Bazley's bounds for a two-electron quantum dot

Two electrons in ℝ² have H = ½(p₁² + p₂² + r₁² + r₂²) + V in oscillator units, with V = 2/r at distance r. In effective atomic units that is ω = 1/4. E is the lowest level with relative angular momentum 5 (a triplet) and an unexcited centre of mass.

Bounds are rounded outwards (lower ones down, upper ones up). Gaps come from the printed numbers.

Write the state as f(r) times the free r⁵ exp(−r²/4). On f, H = 7 + K + V, and means ⟨…⟩ have the weight r¹¹ exp(−r²/2). Here Krᵏ = k rᵏ − k(k + 10) rᵏ⁻², so Kr² = −24 + 2r² and Kr⁴ = −56r² + 4r⁴. ⟨Krᵏ⟩ = 0 and ⟨r⟩ = μ = (693/256)√(π/2) ≈ 3.392761 give ⟨r⁻¹⟩ = (1/11)μ, ⟨r²⟩ = 12, ⟨r³⟩ = 13μ, ⟨r⁴⟩ = 168, ⟨r⁵⟩ = 195μ, ⟨r⁶⟩ = 2688, ⟨r⁷⟩ = 3315μ, ⟨r⁸⟩ = 48384 and ⟨r⁹⟩ = 62985μ.

K has eigenfunctions f₀ = 1, f₁ = 1 − (1/12)r² and f₂ = 1 − (1/6)r² + (1/168)r⁴, at 0, 2 and 4, and ⟨f₁²⟩ = ⟨1 − (1/6)r² + (1/144)r⁴⟩ = 1 − 2 + 7/6 = 1/6 and ⟨f₂²⟩ = ⟨1 − (1/3)r² + (5/126)r⁴ − (1/504)r⁶ + (1/28224)r⁸⟩ = 1 − 4 + 20/3 − 16/3 + 12/7 = 1/21. If P projects on the first n, Schwarz's inequality gives Bazley's V ≥ P(PV⁻¹P)⁻¹P. K plus this smaller operator is an n × n matrix with all other levels untouched, so its levels are lower bounds. V⁻¹ = r/2 needs
⟨f₀|r|f₀⟩ = ⟨r⟩ = μ
⟨f₀|r|f₁⟩ = ⟨r − (1/12)r³⟩ = μ − (13/12)μ = −(1/12)μ
⟨f₁|r|f₁⟩ = ⟨r − (1/6)r³ + (1/144)r⁵⟩ = μ − (13/6)μ + (65/48)μ = (3/16)μ
⟨f₀|r|f₂⟩ = ⟨r − (1/6)r³ + (1/168)r⁵⟩ = μ − (13/6)μ + (65/56)μ = −(1/168)μ
⟨f₁|r|f₂⟩ = ⟨r − (1/4)r³ + (5/252)r⁵ − (1/2016)r⁷⟩ = μ − (13/4)μ + (325/84)μ − (1105/672)μ = −(17/672)μ
⟨f₂|r|f₂⟩ = ⟨r − (1/3)r³ + (5/126)r⁵ − (1/504)r⁷ + (1/28224)r⁹⟩ = μ − (13/3)μ + (325/42)μ − (1105/168)μ + (20995/9408)μ = (185/3136)μ.
Normalized, V⁻¹ ≈ [[1.696, −0.3463, −0.04627], [−0.3463, 1.908, −0.4817], [−0.04627, −0.4817, 2.102]], which is inverted before rounding.
n = 1 gives the level 2/(μ) ≈ 0.589 < 2, so E − 7 ≥ 0.589.
For n = 2, inverting and adding K gives [[0.612, 0.111], [0.111, 2.544]], with lowest eigenvalue 1.578 − √(0.966² + 0.111²) ≈ 0.606 < 4, so E − 7 ≥ 0.605.
For n = 3, inverting and adding K gives [[0.6156, 0.1222, 0.0416], [0.1222, 2.5804, 0.1357], [0.0416, 0.1357, 4.5079]], with lowest eigenvalue 0.608 < 6, so E − 7 ≥ 0.607.

From above, ⟨1/r − (1/12)r⟩ = (1/11)μ − (1/12)μ = (1/132)μ and ⟨1/r − (1/6)r + (1/144)r³⟩ = (1/11)μ − (1/6)μ + (13/144)μ = (23/1584)μ give the Ritz matrix [[0.617, 0.126], [0.126, 2.591]], with lowest eigenvalue 1.604 − √(0.987² + 0.126²) ≈ 0.609. Here are the bounds on E − 7, with gaps relative to V's shift of this level, about 0.608.
n | lower | upper | gap
1 | 0.589 | 0.617 | 4.6%
2 | 0.6057 | 0.6089 | 0.53%
4 | 0.60814 | 0.60840 | 0.043%
8 | 0.608361 | 0.608375 | 0.0023%
16 | 0.60837363 | 0.60837417 | 8.9×10⁻⁵%
32 | 0.608374132 | 0.608374149 | 2.8×10⁻⁶%
Even functions miss the cusp f′(0)/f(0) = 2/11. Altogether 7.608374132 ≤ E ≤ 7.608374149.